Raising a lower bound with T1 and T2 operators, a few at a time: one C–C π bond and one C–C σ bond of the molecule C=CC(C)C, in a state of higher spin

The molecule C₅H₁₀ (SMILES C=CC(C)C, with its heavy atoms numbered from the left). Bond lengths in Å: C1–C2 1.32; C3–C4 1.53. We keep 4 electrons in 6 localized RHF/6-31G orbitals, and freeze the other 36. Filled in the mean field: 1 = σ(C3–C4), 2 = πz(C1–C2). Empty: 3 = πz*(C1–C2), 4 = σ*(C3–C4), 5 = outer π(C1–C2), 6 = outer p(C1) + sp(C2) + sp(C4). Outer orbitals lie beyond the valence shells.

Let a_p and b_p remove an up and a down electron from orbital p, and E_pq = a_p†a_q + b_p†b_q. Then H = Σ h_pq E_pq + ½ Σ (pq|rs) (E_pq E_rs − δ_qr E_ps) is defined by these rounded integrals, with h_pq = h_qp and (pq|rs) = (qp|rs) = (rs|pq). Any others are set to zero. That can drop small repulsion integrals, apart from their mean field, which we add to h. With that and the rounding, this H is only a model of the active space. Energies are in millihartree.
h11 = −1806, h22 = −1254, h33 = −970, h44 = −894, h55 = −334, h66 = −308, h12 = 38, h13 = 2, h14 = −51, h16 = 91, h23 = 90, h24 = 34, h25 = 76, h34 = −50, h35 = −12, h36 = −53, h45 = 4, h46 = 36, h56 = 70
(11|11) = 678, (11|22) = 216, (11|33) = 230, (11|44) = 621, (11|55) = 195, (11|66) = 350, (22|22) = 450, (22|33) = 464, (22|44) = 216, (22|55) = 404, (22|66) = 256, (33|33) = 505, (33|44) = 230, (33|55) = 419, (33|66) = 270, (44|44) = 618, (44|55) = 195, (44|66) = 340, (55|55) = 394, (55|66) = 237, (66|66) = 289
(14|14) = 152, (16|16) = 34, (23|23) = 139, (25|25) = 62, (26|26) = 15, (35|35) = 74, (36|36) = 26, (46|46) = 33, (56|56) = 34
(11|13) = −35, (11|16) = −91, (11|23) = −45, (11|24) = −17, (11|46) = 40, (11|56) = −35, (22|13) = 16, (22|14) = 26, (22|25) = −76, (22|35) = −17, (22|36) = −52, (33|13) = 18, (33|14) = 29, (33|25) = −102, (33|36) = −66, (44|13) = −31, (44|16) = −89, (44|23) = −44, (44|24) = −17, (44|46) = 36, (44|56) = −33, (55|14) = 21, (55|23) = 36, (55|25) = −67, (55|35) = −36, (55|36) = −45, (55|56) = 18, (66|14) = −24, (66|16) = −24, (66|23) = −33, (66|25) = −23, (66|46) = 20, (66|56) = −25
(14|46) = −55, (16|46) = −19, (23|26) = −18, (23|35) = −83, (23|56) = 60, (25|35) = 19, (25|36) = 34, (26|35) = 24, (35|56) = −34

Here we take a higher spin than the mean field has, and keep the same orbitals and geometry.

E₀ is the lowest energy of this finite-basis H for 4 electrons with total spin 1. ⟨H⟩ is linear in the moments γ_pq = ⟨E_pq⟩ and Γ(pq|rs) = ⟨E_pq E_rs⟩ − δ_qr γ_ps, the spin-free one- and two-electron reduced density matrices (RDMs). As H is real, we can take the state to be real, with γ_pq = γ_qp and Γ(pq|rs) = Γ(rs|pq) = Γ(qp|sr). Minimizing ⟨H⟩ over all values of the moments that meet a chosen set of necessary conditions is a semidefinite program, and gives a lower bound (the variational 2-RDM method, or bootstrap).

Our operators are the excitations E_pq, the triplet excitations M_pq = √6 b_p†a_q, the singlet pairs S_pq = b_q a_p + b_p a_q, the triplet pairs T_pq = √6 a_q a_p, the hole pairs S† and T†, and c_p = √2 a_p and c†. The square roots only clear fractions. Averaging a state over all directions of its spin leaves γ and Γ unchanged, so we always do so, for trial states too. Then γ and Γ determine the averages of our operators' products, through ⟨a_p†a_q⟩ = γ_pq/2, ⟨a_p†b_r†b_s a_q⟩ = [2Γ(pq|rs) + Γ(ps|rq)]/6 and ⟨a_p†a_r†a_s a_q⟩ = [Γ(pq|rs) − Γ(ps|rq)]/6, and the same with a and b exchanged.

The N-representability conditions that we impose are:
- Sum rules, two for the number of electrons and one for the total spin: Σ γ_pp = 4, Σ_r Γ(pq|rr) = 3γ_pq and Σ Γ(pq|qp) = −4.
- The square O†O has ⟨O†O⟩ ≥ 0 for every real combination O of the operators in a chosen basis, so that their moment matrix ⟨A†B⟩ is positive semidefinite. It has a block for each type of operator, and the constant 1 counts as type E. Complete blocks give the P (S, T), Q (S†, T†) and G (E, M) conditions.

For a cubic operator O, the three-body terms cancel in the anticommutator {O†, O} = O†O + OO†, which we take as its square. So ⟨{O†, O}⟩ ≥ 0 is one more condition on the same moments (Erdahl). Cubic operators in the basis get blocks of their own, with entries ⟨{A†, B}⟩. The blocks Ec and Ma hold the products E_pq c_r (spin 1/2) and M_pq a_r (spin 3/2), and if complete they give the T2 condition. Sc and Ta hold S_pq c_r (spin 1/2) and T_pq a_r (spin 3/2), and give T1. Not all are independent, as S_pq c_r + S_qr c_p + S_rp c_q = 0. As in the T2′ condition, block Ec can also take linear operators L′ and L″, through ⟨(O + L′)†(O + L′) + (O + L″)(O + L″)†⟩ ≥ 0. We still write this as ⟨{O†, O}⟩, counting L′ and L″ among O's terms and marking them, as in c1′ and c1″.

This H is small enough to diagonalize, so we do that first. To make a trial state, we take the main kets of the exact lowest state, and optimize and round their amplitudes. This trial state, which we don't normalize, gives an upper bound. In its kets, pq creates the singlet pair a_p†b_q† + a_q†b_p†, pp creates a_p†b_p†, and a lone p creates a_p†.
ψ = 500|11 2 3⟩ + 50|11 2 6⟩ − 43|44 2 3⟩ + 35|22 1 3⟩ + 32|11 2 4⟩ + 30|11 3 5⟩ + 23|11 2 5⟩ − 6|11 5 6⟩ + 6|22 1 6⟩ − 6|66 2 3⟩ + 5|22 1 4⟩ + 4|13 2 4⟩ − 4|44 2 6⟩ + 3|44 1 2⟩ − 3|44 3 5⟩ + 2|11 4 5⟩ − 2|16 2 3⟩ + 2|22 1 5⟩ − 2|35 1 2⟩ − 2|44 2 5⟩ + 2|46 1 2⟩ + 2|46 2 3⟩ + |13 2 5⟩ + |22 3 4⟩ + |22 3 6⟩ + |23 1 4⟩ − |55 1 3⟩
Its energy is U ≈ −3973.775, and its correlation energy, counted from the determinant of its most occupied natural orbitals, is 13.6. The orbitals hold 1.98, 1.00, 0.98, 0.02, 0.01 and 0.01 electrons. By the gap we mean U minus the lower bound, and by a gain or loss a rise or fall of the lower bound. We also use E₀ to judge our progress and decide when to stop.

We start with every linear and quadratic operator in the basis. The bound is then −3977.66.

At each step we look for single operators or small groups that would rule out the current minimizer, and shortlist them, mainly by cheap estimates that use ψ. We try each candidate by solving again, and keep the one that raises the bound most per operator. Those that we show or work through are picked afterwards: the winner, and a sample that favours large gains and violations. Choices are made before rounding, and ties or very near ties are broken arbitrarily. Gains, losses and computed bounds follow from the rounded gaps, so a very small gain or loss shows as zero. Moments, matrix entries, weights and other diagnostics are each rounded from unrounded values, so they can disagree in the last digits, or show as zero when small. Numbers are computed in floating point unless they are called proved. Proved bounds are rounded outwards, and the windows between them come from the printed numbers, as do percentages. By the minimizer we mean the optimal moments, taken near their analytic centre if they aren't unique.

The dual solution is a certificate: it writes ⟨H⟩ as the bound plus nonnegative terms, such as weighted squares. A term's slack is its value in ψ, so the slacks add up to the gap and show where the bound, or ψ, falls short. In a tight certificate, an operator's square can therefore have a large weight only if the operator nearly annihilates ψ. A certificate's split into squares isn't unique, so squares that we quote in different places can come from different splits. If a square averages to −v at the minimizer, forcing it up to zero should raise the bound by about kv²/2, where k is its stiffness. A new operator often gains more than that, since it allows other squares too. One extra solve gives the stiffness of every square: 1/k = gᵀ(∇²Φ)⁻¹g, where g is the gradient of that average with respect to the independent moments, and Φ = −μ Σ log det is the interior-point solver's barrier, summed over the blocks and scalar inequalities, at the central path's point with μ = gap/200.

Step 1. The gap is 3.88. We try 13 candidates, and show 9.
Slack in each block or other part of the certificate, leaving out any that rounds to zero: E 2.04, M 0.31, S 1.27, S† 0.24, T 0.02.
(a) The minimizer has γ22 = 1.023 (1.001 in ψ) and Γ(24|42) = −0.027 (−0.011 in ψ; coefficient 0 in ⟨H⟩). For A = S24c1,
⟨{A†, A}⟩ = 4 − 2γ11 − 2γ22 − 2γ44 + Γ(11|22) + Γ(11|44) + 2Γ(22|44) + 2Γ(24|42) = −0.022
So O = A has ⟨{O†, O}⟩ = −0.022, against 0.0005 in ψ.
Adding S24c1 would give the enlarged matrix the lowest eigenvalue −0.022, whose eigenvector's square has stiffness 10000, which suggests a gain of 2.4. It gains 0.99.
(b) The minimizer has Γ(11|33) = 1.90 (1.95 in ψ). For A = S13c4,
⟨{A†, A}⟩ = 4 − 2γ11 − 2γ33 − 2γ44 + 2Γ(11|33) + Γ(11|44) + 2Γ(13|31) + Γ(33|44) = −0.022
So O = A has ⟨{O†, O}⟩ = −0.022, against 0.0012 in ψ.
Adding S13c4 would give eigenvalue −0.022 and stiffness 7900, so we expect 1.9. It gains 0.85.
(c) The minimizer has γ33 = 0.962 (0.984 in ψ). For A = E31c4 and B = E31c3,
⟨{A†, A}⟩ = 2γ33 + Γ(11|44) + 2Γ(13|31) − Γ(33|44) = −0.015
⟨{A†, B}⟩ = Γ(11|34) − Γ(33|34) = 0.12, ⟨{B†, B}⟩ = 2γ33 + Γ(11|33) + 2Γ(13|31) − Γ(33|33) = 1.89
So O = A − 0.1B has ⟨{O†, O}⟩ = −0.020, against 0.0035 in ψ.
Adding E31c3 and E31c4 would give eigenvalue −0.022 and stiffness 8400, so we expect 2.0. They gain 0.87, and separately they gain 0.00 and 0.43.
Gains from other candidates: E24c1 → 0.41; E34c1 → 0.27; S12c4 → 0.77; S12c4 and S24c1 → 1.76; S13c4 and S34c1 → 1.56; S34c1 → 0.72.
We keep S24c1, which takes three electrons from σ(C3–C4), πz(C1–C2) and σ*(C3–C4).

Step 2. The gap is 2.888. We try 30 candidates, and show 7.
(a) The minimizer has Γ(11|33) = 1.91 (1.95 in ψ). For A = S13c4,
⟨{A†, A}⟩ = 4 − 2γ11 − 2γ33 − 2γ44 + 2Γ(11|33) + Γ(11|44) + 2Γ(13|31) + Γ(33|44) = −0.019
So O = A has ⟨{O†, O}⟩ = −0.019, against 0.0012 in ψ.
Adding S13c4 would give eigenvalue −0.019 and stiffness 9800, so we expect 1.8. It gains 0.757.
(b) The minimizer has Γ(12|21) = −1.011 (−0.989 in ψ; coefficient 0 in ⟨H⟩) and γ22 = 1.016 (1.001 in ψ). For A = S12c4,
⟨{A†, A}⟩ = 4 − 2γ11 − 2γ22 − 2γ44 + 2Γ(11|22) + Γ(11|44) + 2Γ(12|21) + Γ(22|44) = −0.015
So O = A has ⟨{O†, O}⟩ = −0.015, against 0.0046 in ψ.
Adding S12c4 would give eigenvalue −0.020 and stiffness 6100, so we expect 1.2. It gains 0.764.
(c) The minimizer has γ33 = 0.969 (0.984 in ψ). For A = E31c4 and B = E31c3,
⟨{A†, A}⟩ = 2γ33 + Γ(11|44) + 2Γ(13|31) − Γ(33|44) = −0.012
⟨{A†, B}⟩ = Γ(11|34) − Γ(33|34) = 0.12, ⟨{B†, B}⟩ = 2γ33 + Γ(11|33) + 2Γ(13|31) − Γ(33|33) = 1.91
So O = A − 0.1B has ⟨{O†, O}⟩ = −0.017, against 0.0035 in ψ.
Adding E31c3 and E31c4 would give eigenvalue −0.019 and stiffness 10000, so we expect 1.8. They gain 0.763, and separately they gain 0.000 and 0.319.
Gains from other candidates: E11c4, E43c4 and E44c3 → 0.794; E31c3, E31c4 and E34c1 → 1.155; S14c2 → 0.764; S34c1 → 0.564.
We keep S12c4, which takes three electrons from σ(C3–C4), πz(C1–C2) and σ*(C3–C4). Since S12c4 takes an electron from the nearly empty σ*(C3–C4), and its adjoint puts an electron into the nearly full σ(C3–C4), both nearly annihilate ψ, and its square averages to only 0.0046 there. The new certificate has S12c4 in the square of S24c1 − 0.99 S12c4, with weight 25.

Step 3. The gap is 2.124. We try 29 candidates, and show 8.
Slack by part: E 0.75, M 0.16, S 0.54, S† 0.51, T 0.02, Sc 0.14.
Terms with most slack, taking at most one from each block: the square of S13† − 0.3 S11† + 0.28 S14† − 0.26 S23† + … with weight 55 has 0.43; the square of S34 + 0.27 S16 − 0.17 S14 + 0.14 S15 + … with weight 56 has 0.42; the square of E46 − 0.65 E34 − 0.54 E13 − 0.37 E14 + … with weight 81 has 0.42.
(a) The minimizer has γ33 = 0.974 (0.984 in ψ). For A = E31c4 and B = E31c3,
⟨{A†, A}⟩ = 2γ33 + Γ(11|44) + 2Γ(13|31) − Γ(33|44) = −0.008
⟨{A†, B}⟩ = Γ(11|34) − Γ(33|34) = 0.13, ⟨{B†, B}⟩ = 2γ33 + Γ(11|33) + 2Γ(13|31) − Γ(33|33) = 1.92
So O = A − 0.1B has ⟨{O†, O}⟩ = −0.015, against 0.0035 in ψ.
Adding E31c3 and E31c4 would give eigenvalue −0.016 and stiffness 11000, so we expect 1.4. They gain 0.633, and separately they gain 0.000 and 0.159.
(b) The minimizer has Γ(11|33) = 1.923 (1.948 in ψ). For A = S13c4,
⟨{A†, A}⟩ = 4 − 2γ11 − 2γ33 − 2γ44 + 2Γ(11|33) + Γ(11|44) + 2Γ(13|31) + Γ(33|44) = −0.016
So O = A has ⟨{O†, O}⟩ = −0.016, against 0.0012 in ψ.
Adding S13c4 would give eigenvalue −0.017 and stiffness 12000, so we expect 1.7. It gains 0.642.
(c) The minimizer has Γ(12|21) = −0.999 (−0.989 in ψ; coefficient 0 in ⟨H⟩) and γ22 = 1.011 (1.001 in ψ). For A = S12c4 and B = S12c3,
⟨{A†, A}⟩ = 4 − 2γ11 − 2γ22 − 2γ44 + 2Γ(11|22) + Γ(11|44) + 2Γ(12|21) + Γ(22|44) = 0.0014
⟨{A†, B}⟩ = −2γ34 + Γ(11|34) + Γ(22|34) = 0.066, ⟨{B†, B}⟩ = 4 − 2γ11 − 2γ22 − 2γ33 + 2Γ(11|22) + Γ(11|33) + 2Γ(12|21) + Γ(22|33) = 0.97
So O = A − 0.07B has ⟨{O†, O}⟩ = −0.0031, against 0.00065 in ψ.
Adding S12c3 would give eigenvalue −0.0035 and stiffness 27000, so we expect 0.17. It gains 0.110.
Gains from other candidates: E34c1 → 0.030; S11c4 → 0.022; S13c4 and S34c1 → 1.136; S16c2 → 0.022; S22c3 → 0.021.
We keep S13c4, which takes three electrons from σ(C3–C4), πz*(C1–C2) and σ*(C3–C4). Since S13c4 takes an electron from the nearly empty σ*(C3–C4), and its adjoint puts an electron into the nearly full σ(C3–C4), both nearly annihilate ψ, and its square averages to only 0.0012 there. The new certificate has S13c4 in the square of S13c4 − 0.11 S24c1 − 0.04 S12c4, with weight 48.

Step 4. The gap is 1.482. We try 30 candidates, and show 9.
Terms with most slack: the square of E34 − 0.86 E46 + 0.39 E14 − 0.41 + … with weight 49 has 0.39; the square of S34 − 0.41 S16 − 0.36 S14 + 0.14 S15 + … with weight 47 has 0.34; the square of S12c4 − 0.97 S24c1 − 0.34 S13c4 with weight 24 has 0.15.
(a) The minimizer has Γ(11|33) = 1.933 (1.948 in ψ) and Γ(34|43) = −0.016 (−0.007 in ψ; coefficient 0 in ⟨H⟩). For A = S13c4 and B = S14c3,
⟨{A†, A}⟩ = 4 − 2γ11 − 2γ33 − 2γ44 + 2Γ(11|33) + Γ(11|44) + 2Γ(13|31) + Γ(33|44) = 0.000
⟨{A†, B}⟩ = −2 + γ11 + γ33 + γ44 − Γ(11|33) − Γ(11|44) − Γ(13|31) − Γ(14|41) + Γ(34|43) = −0.0079, ⟨{B†, B}⟩ = 4 − 2γ11 − 2γ33 − 2γ44 + Γ(11|33) + 2Γ(11|44) + 2Γ(14|41) + Γ(33|44) = 0.006
So O = A + 0.7B has ⟨{O†, O}⟩ = −0.0081, against 0.0031 in ψ.
Adding S14c3 would give eigenvalue −0.0053 and stiffness 61000, so we expect 0.86. It gains 0.494.
(b) The minimizer has Γ(11|33) = 1.933 (1.948 in ψ). For A = S13c4 and B = S23c4,
⟨{A†, A}⟩ = 4 − 2γ11 − 2γ33 − 2γ44 + 2Γ(11|33) + Γ(11|44) + 2Γ(13|31) + Γ(33|44) = 0.0000
⟨{A†, B}⟩ = −2γ12 + 2Γ(12|33) + Γ(12|44) + 2Γ(13|32) = 0.0065, ⟨{B†, B}⟩ = 4 − 2γ22 − 2γ33 − 2γ44 + 2Γ(22|33) + Γ(22|44) + 2Γ(23|32) + Γ(33|44) = 0.036
So O = A − 0.2B has ⟨{O†, O}⟩ = −0.0012, against 0.0013 in ψ.
Adding S23c4 would give eigenvalue −0.0012 and stiffness 34000, so we expect 0.024. It gains 0.040.
(c) The minimizer has Γ(34|43) = −0.016 (−0.007 in ψ; coefficient 0 in ⟨H⟩) and Γ(11|33) = 1.933 (1.948 in ψ). For A = S34c1,
⟨{A†, A}⟩ = 4 − 2γ11 − 2γ33 − 2γ44 + Γ(11|33) + Γ(11|44) + 2Γ(33|44) + 2Γ(34|43) = −0.009
So O = A has ⟨{O†, O}⟩ = −0.0090, against 0.0056 in ψ.
Adding S34c1 would give eigenvalue −0.014 and stiffness 9600, so we expect 0.94. It gains 0.494.
Gains from other candidates: E11c4, E43c4 and E44c3 → 0.544; S11c2 → 0.017; S11c3 → 0.038; S11c4 → 0.057; S12c3 → 0.114; S16c2 → 0.025.
We keep S14c3, which takes three electrons from σ(C3–C4), πz*(C1–C2) and σ*(C3–C4).

Step 5. The gap is 0.988. We try 29 candidates, and show 7.
(a) The minimizer has Γ(12|21) = −0.995 (−0.989 in ψ; coefficient 0 in ⟨H⟩) and γ22 = 1.006 (1.001 in ψ). For A = S12c4, B = S24c1 and C = S13c5,
⟨{A†, A}⟩ = 4 − 2γ11 − 2γ22 − 2γ44 + 2Γ(11|22) + Γ(11|44) + 2Γ(12|21) + Γ(22|44) = 0.0015
⟨{A†, B}⟩ = −2 + γ11 + γ22 + γ44 − Γ(11|22) − Γ(12|21) + Γ(14|41) − Γ(22|44) − Γ(24|42) = 0.00141, ⟨{B†, B}⟩ = 4 − 2γ11 − 2γ22 − 2γ44 + Γ(11|22) + Γ(11|44) + 2Γ(22|44) + 2Γ(24|42) = 0.0013
⟨{A†, C}⟩ = Γ(23|45) = 0.0041, ⟨{B†, C}⟩ = −Γ(23|45) − Γ(25|43) = −0.0002, ⟨{C†, C}⟩ = 4 − 2γ11 − 2γ33 − 2γ55 + 2Γ(11|33) + Γ(11|55) + 2Γ(13|31) + Γ(33|55) = 0.018
So O = A − 0.8B − 0.2C has ⟨{O†, O}⟩ = −0.00091, against 0.0047 in ψ.
Adding S13c5 would give eigenvalue −0.00053 and stiffness 120000, so we expect 0.017. It gains 0.021.
(b) The minimizer has Γ(11|33) = 1.936 (1.948 in ψ). For A = S33c1 and B = S14c3,
⟨{A†, A}⟩ = 8 − 4γ11 − 8γ33 + 4Γ(11|33) + 4Γ(33|33) = −0.0020
⟨{A†, B}⟩ = 2γ34 − 2Γ(11|34) − 2Γ(13|41) − 2Γ(33|34) = 0.0040, ⟨{B†, B}⟩ = 4 − 2γ11 − 2γ33 − 2γ44 + Γ(11|33) + 2Γ(11|44) + 2Γ(14|41) + Γ(33|44) = 0.007
So O = A − 0.4B has ⟨{O†, O}⟩ = −0.0041, against 0.0018 in ψ.
Adding S33c1 would give eigenvalue −0.0046 and stiffness 310, so we expect 0.003. It gains 0.018.
Gains from other candidates: E11c1, E11c2 and E12c1 → 0.033; S22c4 and S25c4 → 0.023; S23c1 → 0.023; S34c2 → 0.185; S44c1 → 0.040.
We keep S34c2, which takes three electrons from πz(C1–C2), πz*(C1–C2) and σ*(C3–C4).

Step 6. The gap is 0.803. We try 29 candidates, and show 12.
(a) The minimizer has Γ(12|21) = −0.995 (−0.989 in ψ; coefficient 0 in ⟨H⟩) and γ44 = 0.0204 (0.0189 in ψ). For A = S12c4, B = S24c1 and C = S15c3,
⟨{A†, A}⟩ = 4 − 2γ11 − 2γ22 − 2γ44 + 2Γ(11|22) + Γ(11|44) + 2Γ(12|21) + Γ(22|44) = 0.00146
⟨{A†, B}⟩ = −2 + γ11 + γ22 + γ44 − Γ(11|22) − Γ(12|21) + Γ(14|41) − Γ(22|44) − Γ(24|42) = 0.00142, ⟨{B†, B}⟩ = 4 − 2γ11 − 2γ22 − 2γ44 + Γ(11|22) + Γ(11|44) + 2Γ(22|44) + 2Γ(24|42) = 0.0014
⟨{A†, C}⟩ = Γ(25|43) = −0.0039, ⟨{B†, C}⟩ = −Γ(23|45) − Γ(25|43) = −0.0002, ⟨{C†, C}⟩ = 4 − 2γ11 − 2γ33 − 2γ55 + Γ(11|33) + 2Γ(11|55) + 2Γ(15|51) + Γ(33|55) = 0.022
So O = A − 0.8B + 0.2C has ⟨{O†, O}⟩ = −0.00053, against 0.0050 in ψ.
Adding S15c3 would give eigenvalue −0.00033 and stiffness 210000, so we expect 0.011. It gains 0.014.
(b) The minimizer has Γ(12|21) = −0.995 (−0.989 in ψ; coefficient 0 in ⟨H⟩). For A = S12c4 and B = S12c3,
⟨{A†, A}⟩ = 4 − 2γ11 − 2γ22 − 2γ44 + 2Γ(11|22) + Γ(11|44) + 2Γ(12|21) + Γ(22|44) = 0.0015
⟨{A†, B}⟩ = −2γ34 + Γ(11|34) + Γ(22|34) = 0.070, ⟨{B†, B}⟩ = 4 − 2γ11 − 2γ22 − 2γ33 + 2Γ(11|22) + Γ(11|33) + 2Γ(12|21) + Γ(22|33) = 0.97
So O = A − 0.07B has ⟨{O†, O}⟩ = −0.0035, against 0.00065 in ψ.
Adding S12c3 would give eigenvalue −0.0040 and stiffness 27000, so we expect 0.22. It gains 0.128.
Gains from other candidates: E11c1, E11c2 and E12c1 → 0.037; S11c3 → 0.063; S11c4 and S33c4 → 0.115; S12c3 and S33c4 → 0.169; S12c6 → 0.071; S13c2 → 0.118; S16c2 → 0.028; S22c1 → 0.012; S22c4 and S25c4 → 0.015; S33c1 → 0.010.
We keep S12c3, which takes three electrons from σ(C3–C4), πz(C1–C2) and πz*(C1–C2). To see why S12c4 and S12c3 go together, note that S12c4|11 2 4⟩ = S12c3|11 2 3⟩. These kets have amplitudes 32 and 500 in ψ, so they cancel in S12c4 − 0.064 S12c3. Its square averages to 0.00062 in ψ, against 0.0046 for S12c4 alone. The new certificate has S12c3 in the square of S12c4 − S24c1 − 0.26 S14c3 − 0.07 S12c3 + …, with weight 26.

Step 7. The gap is 0.675. We try 26 candidates, and show 11.
Slack by part: E 0.27, M 0.13, S 0.10, S† 0.05, T 0.01, Sc 0.12.
Terms with most slack: the square of E11 + 0.99 E44 + 0.65 E66 − 1.54 + … with weight 238 has 0.09; the square of M14 + 0.88 M16 − 0.3 M46 − 0.26 M66 + … with weight 97 has 0.09.
(a) The minimizer has Γ(11|33) = 1.939 (1.948 in ψ). For A = S33c1,
⟨{A†, A}⟩ = 8 − 4γ11 − 8γ33 + 4Γ(11|33) + 4Γ(33|33) = −0.0069
So O = A has ⟨{O†, O}⟩ = −0.0069, against 0.0019 in ψ.
Adding S33c1 would give eigenvalue −0.0079 and stiffness 140, so we expect 0.004. It gains 0.006.
(b) The minimizer has Γ(13|23) = 0.004 (0.000 in ψ; coefficient 0 in ⟨H⟩). For A = S12c4, B = S33c4 and C = S12c3,
⟨{A†, A}⟩ = 4 − 2γ11 − 2γ22 − 2γ44 + 2Γ(11|22) + Γ(11|44) + 2Γ(12|21) + Γ(22|44) = 0.0047
⟨{A†, B}⟩ = 4Γ(13|23) = 0.0150, ⟨{B†, B}⟩ = 8 − 8γ33 − 4γ44 + 4Γ(33|33) + 4Γ(33|44) = 0.14
⟨{A†, C}⟩ = −2γ34 + Γ(11|34) + Γ(22|34) = 0.066, ⟨{B†, C}⟩ = −2Γ(13|24) − 2Γ(14|23) = 0.00, ⟨{C†, C}⟩ = 4 − 2γ11 − 2γ22 − 2γ33 + 2Γ(11|22) + Γ(11|33) + 2Γ(12|21) + Γ(22|33) = 0.98
So O = A − 0.1B − 0.07C has ⟨{O†, O}⟩ = −0.0013, against 0.0018 in ψ.
Adding S33c4 would give eigenvalue −0.0023 and stiffness 5600, so we expect 0.015. It gains 0.041.
(c) The minimizer has Γ(11|33) = 1.939 (1.948 in ψ) and Γ(11|13) = 0.005 (0.001 in ψ; coefficient −70 in ⟨H⟩, counting every term with this moment). For A = S13c4, B = S24c1 and C = S11c4,
⟨{A†, A}⟩ = 4 − 2γ11 − 2γ33 − 2γ44 + 2Γ(11|33) + Γ(11|44) + 2Γ(13|31) + Γ(33|44) = 0.0003
⟨{A†, B}⟩ = γ23 − Γ(11|23) − Γ(12|31) − Γ(23|44) − Γ(24|43) = 0.0001, ⟨{B†, B}⟩ = 4 − 2γ11 − 2γ22 − 2γ44 + Γ(11|22) + Γ(11|44) + 2Γ(22|44) + 2Γ(24|42) = 0.0002
⟨{A†, C}⟩ = −4γ13 + 4Γ(11|13) + 2Γ(13|44) = 0.0048, ⟨{B†, C}⟩ = 2γ12 − 2Γ(11|12) − 2Γ(12|44) − 2Γ(14|42) = 0.0033, ⟨{C†, C}⟩ = 8 − 8γ11 − 4γ44 + 4Γ(11|11) + 4Γ(11|44) = 0.020
So O = A + 0.7B − 0.3C has ⟨{O†, O}⟩ = −0.0019, against 0.0018 in ψ.
Adding S11c4 would give eigenvalue −0.0020 and stiffness 18000, so we expect 0.036. It gains 0.073.
Gains from other candidates: S11c3 → 0.055; S11c4 and S33c4 → 0.106; S11c6 → 0.038; S22c3 → 0.001; S22c4 and S25c4 → 0.010; S23c1 → 0.009; S26c1 → 0.008; S44c2 → 0.030.
We keep S11c4, which takes three electrons from σ(C3–C4) and σ*(C3–C4). The new certificate has S11c4 in the square of S13c4 + 0.49 S14c3 + 0.39 S24c1 − 0.17 S11c4 + …, with weight 68, and its cross terms with S11c4 supply all of the coefficient −70 of Γ(11|13) in ⟨H⟩.

Step 8. The gap is 0.602. We try 29 candidates, and show 9.
(a) For A = S33c1,
⟨{A†, A}⟩ = 8 − 4γ11 − 8γ33 + 4Γ(11|33) + 4Γ(33|33) = −0.0028
So O = A has ⟨{O†, O}⟩ = −0.0028, against 0.0019 in ψ.
Adding S33c1 would give eigenvalue −0.0039 and stiffness 170, so we expect 0.001. It gains 0.006.
(b) The minimizer has Γ(11|13) = 0.0044 (0.0013 in ψ; coefficient −70 in ⟨H⟩). For A = S13c4, B = S16c4 and C = S11c4,
⟨{A†, A}⟩ = 4 − 2γ11 − 2γ33 − 2γ44 + 2Γ(11|33) + Γ(11|44) + 2Γ(13|31) + Γ(33|44) = 0.0007
⟨{A†, B}⟩ = −2γ36 + 2Γ(11|36) + 2Γ(13|61) + Γ(36|44) = −0.0035, ⟨{B†, B}⟩ = 4 − 2γ11 − 2γ44 − 2γ66 + Γ(11|44) + 2Γ(11|66) + 2Γ(16|61) + Γ(44|66) = 0.011
⟨{A†, C}⟩ = −4γ13 + 4Γ(11|13) + 2Γ(13|44) = 0.0027, ⟨{B†, C}⟩ = −4γ16 + 4Γ(11|16) + 2Γ(16|44) = 0.002, ⟨{C†, C}⟩ = 8 − 8γ11 − 4γ44 + 4Γ(11|11) + 4Γ(11|44) = 0.019
So O = A + 0.3B − 0.2C has ⟨{O†, O}⟩ = −0.0010, against 0.0011 in ψ.
Adding S16c4 would give eigenvalue −0.0010 and stiffness 28000, so we expect 0.014. It gains 0.036.
Gains from other candidates: S22c4 and S25c4 → 0.005; S23c4 → 0.024; S24c6 → 0.008; S26c4 → 0.035; S33c4 → 0.033; S33c4 and S36c4 → 0.035; S33c4, S36c4 and S44c1 → 0.059.
We keep S16c4. The new certificate has S16c4 in the square of S13c4 + 0.5 S14c3 − 0.13 S11c4 + 0.13 S16c4 + …, with weight 103, and its cross terms with S16c4 supply −39 of the coefficient −106 of γ36 in ⟨H⟩.

Step 9. The gap is 0.566. We try 31 candidates, and show 6.
add | lowest eigenvector of the enlarged matrix | eigenvalue −v | eigenvector's square in ψ | k | kv²/2 | gain
E23c3, E33c3, E43c3 | E43c3 − 0.1 E23c3 − 0.07 E33c3 | −0.00081 | 0.00051 | 1900 | 0.001 | 0.001
S11c2, S22c1 | 0.7 S24c1 − 0.5 S12c4 − 0.4 S22c1 − 0.3 S13c4 + … | −0.0037 | 0.00077 | 930 | 0.006 | 0.031
S33c1 | 0.8 S33c1 − 0.3 S13c4 − 0.3 S14c3 + 0.3 S24c1 + … | −0.0024 | 0.0011 | 230 | 0.001 | 0.006
S33c4 | 0.8 S12c4 − 0.4 S24c1 − 0.4 S13c4 − 0.1 S33c4 + … | −0.0017 | 0.0021 | 8100 | 0.012 | 0.033
S33c4, S36c4, S44c1 | 0.7 S12c4 − 0.4 S24c1 − 0.3 S13c4 − 0.2 S33c4 + … | −0.0039 | 0.0023 | 2200 | 0.017 | 0.059
S44c1 | 0.7 S12c4 − 0.6 S24c1 − 0.4 S13c4 + 0.2 S44c1 + … | −0.00087 | 0.00093 | 29000 | 0.011 | 0.028
We keep S33c4, which takes three electrons from πz*(C1–C2) and σ*(C3–C4).

Step 10. The gap is 0.533. We try 29 candidates, and show 10.
add | eigenvector | −v | in ψ | k | kv²/2 | gain
E22c3, E43c3, c3′ | E43c3 + 0.06 c3′ − 0.06 E22c3 | −0.00062 | 0.00046 | 1800 | <0.001 | 0.000
S11c2 | 0.8 S12c4 − 0.6 S24c1 + 0.1 S11c4 − 0.011 S11c2 + … | −0.00048 | 0.00092 | 64000 | 0.007 | 0.015
S11c3 | 0.6 S13c4 + 0.5 S12c4 + 0.4 S11c4 − 0.03 S11c3 + … | −0.00035 | 0.00065 | 24000 | 0.001 | 0.005
S22c3 | 0.7 S24c1 − 0.6 S12c4 + 0.4 S22c3 − 0.1 S11c4 + … | −0.0028 | 0.0030 | 470 | 0.002 | 0.004
S22c4, S25c4 | S22c4 − 0.2 S12c4 + 0.1 S24c1 − 0.1 S25c4 + … | −0.0057 | 0.00056 | 120 | 0.002 | 0.003
S33c1 | 0.8 S33c1 − 0.3 S14c3 − 0.3 S13c4 + 0.3 S24c1 + … | −0.0033 | 0.0011 | 220 | 0.001 | 0.008
S33c2 | 0.9 S13c4 + 0.3 S14c3 + 0.1 S16c4 + 0.1 S33c2 + … | −0.00046 | 0.00093 | 13000 | 0.001 | 0.004
S44c1 | 0.7 S12c4 − 0.6 S24c1 − 0.4 S13c4 + 0.2 S44c1 + … | −0.00072 | 0.00092 | 34000 | 0.009 | 0.025
S44c2 | 0.7 S12c4 − 0.5 S24c1 − 0.4 S13c4 + 0.013 S44c2 + … | −0.00062 | 0.00091 | 54000 | 0.010 | 0.022
S44c3 | 0.9 S13c4 + 0.3 S14c3 + 0.1 S12c4 + 0.009 S44c3 + … | −0.00024 | 0.00045 | 200000 | 0.006 | 0.015
We keep S44c1, which takes three electrons from σ(C3–C4) and σ*(C3–C4).

Step 11. The gap is 0.508. We try 29 candidates, and show 7.
(a) The minimizer has Γ(13|42) = −0.0028 (0.0000 in ψ; coefficient 0 in ⟨H⟩) and Γ(22|44) = 0.0178 (0.0189 in ψ). For A = S24c1, B = S22c3 and C = S12c3,
⟨{A†, A}⟩ = 4 − 2γ11 − 2γ22 − 2γ44 + Γ(11|22) + Γ(11|44) + 2Γ(22|44) + 2Γ(24|42) = 0.0004
⟨{A†, B}⟩ = 2Γ(13|42) = −0.0056, ⟨{B†, B}⟩ = 8 − 8γ22 − 4γ33 + 4Γ(22|22) + 4Γ(22|33) = 0.036
⟨{A†, C}⟩ = γ34 + Γ(13|41) − Γ(22|34) − Γ(23|42) = 0.000, ⟨{B†, C}⟩ = −4γ12 + 4Γ(12|22) + 2Γ(12|33) = −0.141, ⟨{C†, C}⟩ = 4 − 2γ11 − 2γ22 − 2γ33 + 2Γ(11|22) + Γ(11|33) + 2Γ(12|21) + Γ(22|33) = 0.98
So O = A + 0.3B + 0.05C has ⟨{O†, O}⟩ = −0.0015, against 0.0019 in ψ.
Adding S22c3 would give eigenvalue −0.0033 and stiffness 430, so we expect 0.002. It gains 0.005.
(b) The minimizer has Γ(11|13) = 0.0034 (0.0013 in ψ; coefficient −70 in ⟨H⟩). For A = S13c4, B = S16c4, C = S11c4 and D = S44c3,
⟨{A†, A}⟩ = 4 − 2γ11 − 2γ33 − 2γ44 + 2Γ(11|33) + Γ(11|44) + 2Γ(13|31) + Γ(33|44) = 0.001086
⟨{A†, B}⟩ = −2γ36 + 2Γ(11|36) + 2Γ(13|61) + Γ(36|44) = −0.001792, ⟨{B†, B}⟩ = 4 − 2γ11 − 2γ44 − 2γ66 + Γ(11|44) + 2Γ(11|66) + 2Γ(16|61) + Γ(44|66) = 0.01077
⟨{A†, C}⟩ = −4γ13 + 4Γ(11|13) + 2Γ(13|44) = 0.00228, ⟨{B†, C}⟩ = −4γ16 + 4Γ(11|16) + 2Γ(16|44) = 0.00212, ⟨{C†, C}⟩ = 8 − 8γ11 − 4γ44 + 4Γ(11|11) + 4Γ(11|44) = 0.0184
⟨{A†, D}⟩ = 2γ14 − 2Γ(13|34) − 2Γ(14|33) − 2Γ(14|44) = −0.0429, ⟨{B†, D}⟩ = −2Γ(13|64) − 2Γ(14|63) = −0.0033, ⟨{C†, D}⟩ = −4Γ(13|14) = −0.008, ⟨{D†, D}⟩ = 8 − 4γ33 − 8γ44 + 4Γ(33|44) + 4Γ(44|44) = 4.04
So O = A + 0.2B − 0.14C + 0.01D has ⟨{O†, O}⟩ = −0.000041, against 0.00065 in ψ.
Adding S44c3 would give eigenvalue −0.00023 and stiffness 230000, so we expect 0.006. It gains 0.015.
Gains from other candidates: S13c2 → 0.002; S22c3 and S25c3 → 0.009; S23c1 → 0.002; S26c4 → 0.003; S55c4 → 0.004.
We keep S44c3, which takes three electrons from πz*(C1–C2) and σ*(C3–C4).

Step 12. The gap is 0.493. We try 28 candidates, and show 4.
Slack by part: E 0.205, M 0.079, S 0.087, S† 0.026, T 0.014, Sc 0.082.
Gains from some candidates: S11c3 → 0.002; S13c2 → 0.003; S22c1 → 0.006; S33c1 → 0.007.
A larger group can help where its members can't. So when progress is slow, we may also add many of a block's operators at once, and repeatedly drop those that the certificate needs least. Of the groups along the way that are small enough for one step (never over 14) and keep over 15% of the gain that the pruning starts with, we take the one that gains most per operator. Blocks that are hardly violated or lack fewer than four operators are left out. A dash means that the operators added gain too little to be worth pruning, or that pruning left no such group. In blocks Ec, Ma and Sc the pruning starts from only 64 of the missing operators.
block | lowest eigenvalue if complete | missing operators | gain from all | group left by pruning | its gain | per operator
Ec | −0.011 | 228 | 0.392 | E11c1, E14c1, E21c3, E21c4, E33c4, E34c1, E34c2, E41c1, E42c3, E42c4, E44c2, c4′ | 0.027 | 0.0023
Ma | −0.0023 | 90 | 0.044 | M11a4, M14a6, M32a4, M33a4, M34a6, M41a4, M41a6, M43a4, M61a3, M61a4, M64a6 | 0.005 | 0.0005
Sc | −0.010 | 79 | 0.154 | S11c3, S66c4 | 0.028 | 0.014
We keep S11c3 and S66c4.

Step 13. The gap is 0.465. We try 30 candidates, and show 4.
Terms with most slack: the square of E11 + 0.97 E44 + 0.77 E66 − 1.58 + … with weight 154 has 0.05; the square of S24c1 − 0.97 S12c4 − 0.33 S11c4 − 0.12 S44c1 + … with weight 29 has 0.043; the square of M16 + 0.74 M14 − 0.4 M46 − 0.16 M13 + … with weight 104 has 0.039.
Gains from some candidates: S14c6 → 0.002; S22c4 and S25c4 → 0.004; S33c1 → 0.006; S44c6 → 0.011.
We again add many operators at once and prune them. In blocks Ec, Ma and Sc the pruning starts from only 64 of the missing operators.
block | lowest eigenvalue if complete | missing operators | gain from all | group left by pruning | its gain | per operator
Ec | −0.0079 | 228 | 0.364 | – | – | –
Ma | −0.0010 | 90 | 0.038 | – | – | –
Sc | −0.0070 | 77 | 0.126 | S11c6, S22c5, S44c6, S55c2 | 0.020 | 0.0050
Ta | −0.00011 | 20 | 0.001 | – | – | –
We keep S44c6.

Step 14. The gap is 0.454. We try 30 candidates, and show 7.
add | eigenvector | −v | in ψ | k | kv²/2 | gain
S11c6 | 0.7 S13c4 + 0.6 S11c6 + 0.3 S14c3 + 0.2 S11c4 + … | −0.00021 | 0.00033 | 120000 | 0.003 | 0.007
S11c2 | 0.7 S12c4 − 0.5 S24c1 − 0.5 S11c4 − 0.007 S11c2 + … | −0.00020 | 0.00054 | 170000 | 0.003 | 0.007
S11c2, S22c1 | 0.6 S24c1 − 0.4 S22c1 − 0.4 S12c4 − 0.4 S13c4 + … | −0.0026 | 0.00061 | 720 | 0.002 | 0.014
S22c3, S25c3 | 0.7 S22c3 + 0.5 S24c1 − 0.5 S12c4 + 0.1 S12c3 + … | −0.0034 | 0.00084 | 270 | 0.002 | 0.003
S22c4, S25c4 | 0.9 S22c4 − 0.3 S12c4 + 0.2 S24c1 − 0.1 S25c4 + … | −0.0040 | 0.00059 | 210 | 0.002 | 0.003
S33c1 | 0.8 S33c1 − 0.4 S13c4 − 0.4 S14c3 + 0.3 S24c1 + … | −0.0017 | 0.00094 | 450 | 0.001 | 0.005
S66c1 | 0.6 S24c1 − 0.6 S12c4 − 0.5 S11c4 + 0.019 S66c1 + … | −0.000027 | 0.00061 | 1100000 | <0.001 | 0.001
We keep S11c6.

In tables, O combines the new operators, and perhaps some already in the basis, so that its square has a negative average at the minimizer.

Steps 15 and 16, showing only what we keep:
step | gap | add | O | ⟨{O†, O}⟩ | in ψ | gain
15 | 0.447 | S11c2 | S12c4 − 0.9 S24c1 + 0.1 S44c1 − 0.06 S12c3 − 0.009 S11c2 + 0.008 S11c3 | −0.000092 | 0.0011 | 0.008
16 | 0.439 | S22c1 | S24c1 − 0.4 S22c1 + 0.03 S11c2 | −0.0016 | 0.00070 | 0.006

At step 11 we also tried adding many operators at once and pruning them, but got no better small group. With 17 operators added, the bound is −3974.208 and the gap is 0.433. We stop here, after trying two more steps and undoing them, because they gain little per operator. The first one's best candidate, S35c4, would gain only 0.005. Adding many operators at once and pruning them gives no better small group.

To judge what completing one block would gain, we can add up kv²/2 over the negative eigenvectors that it would have at the last minimizer:
block | lowest eigenvalue | Σ kv²/2 | gain
Ec | −0.0050 | 0.56 | 0.334
Ma | −0.00067 | 0.029 | 0.034
Sc | −0.0060 | 0.041 | 0.094
Ta | −0.000074 | <0.001 | 0.001
Completing every cubic block would leave a gap of 0.097.

To see which of the first 15 choices still matter, we take each out of the final basis in turn:
operators | gain when added | loss if removed now
S24c1 | 0.99 | 0.762
S12c4 | 0.764 | 0.777
S13c4 | 0.642 | 1.506
S14c3 | 0.494 | 0.736
S34c2 | 0.185 | 0.152
S12c3 | 0.128 | 0.117
S11c4 | 0.073 | 0.058
S16c4 | 0.036 | 0.053
S33c4 | 0.033 | 0.019
S44c1 | 0.025 | 0.023
S44c3 | 0.015 | 0.020
S11c3, S66c4 | 0.028 | 0.036
S44c6 | 0.011 | 0.010
S11c6 | 0.007 | 0.007
S11c2 | 0.008 | 0.010

The sum-of-squares certificate for the conditions that we chose, rounded to rational numbers and verified in exact arithmetic, proves E₀ ≥ −3974.208. These are some of its main squares:
weight | operator | slack
383 | E14 − 0.23 E46 − 0.22 E16 − 0.21 + … | 0.019
152 | E11 + 0.98 E44 + 0.78 E66 − 1.46 + … | 0.043
116 | S44 + 0.22 S66 − 0.14 S46 − 0.09 S34 + … | 0.005
110 | S13c4 + 0.5 S14c3 + 0.15 S11c6 + 0.14 S16c4 + … | 0.038
58 | S11c4 + 0.16 S11c6 − 0.13 S16c4 − 0.12 S24c1 + … | 0.017
28 | S12c4 − S24c1 − 0.12 S11c6 − 0.07 S16c4 + … | 0.035
The sum E11 + E44 counts the electrons in σ(C3–C4) and σ*(C3–C4) together, and that number fluctuates much less than its parts: its variance is 0.010 in ψ, against 0.035 for E11 alone.

With the trial state, we have proved −3974.208 ≤ E₀ ≤ −3973.774, a window of 0.434, or 3.2% of ψ's correlation energy. Our earlier diagonalization gave E₀ ≈ −3973.857, so the lower bound is off by 0.351 and the upper by 0.083.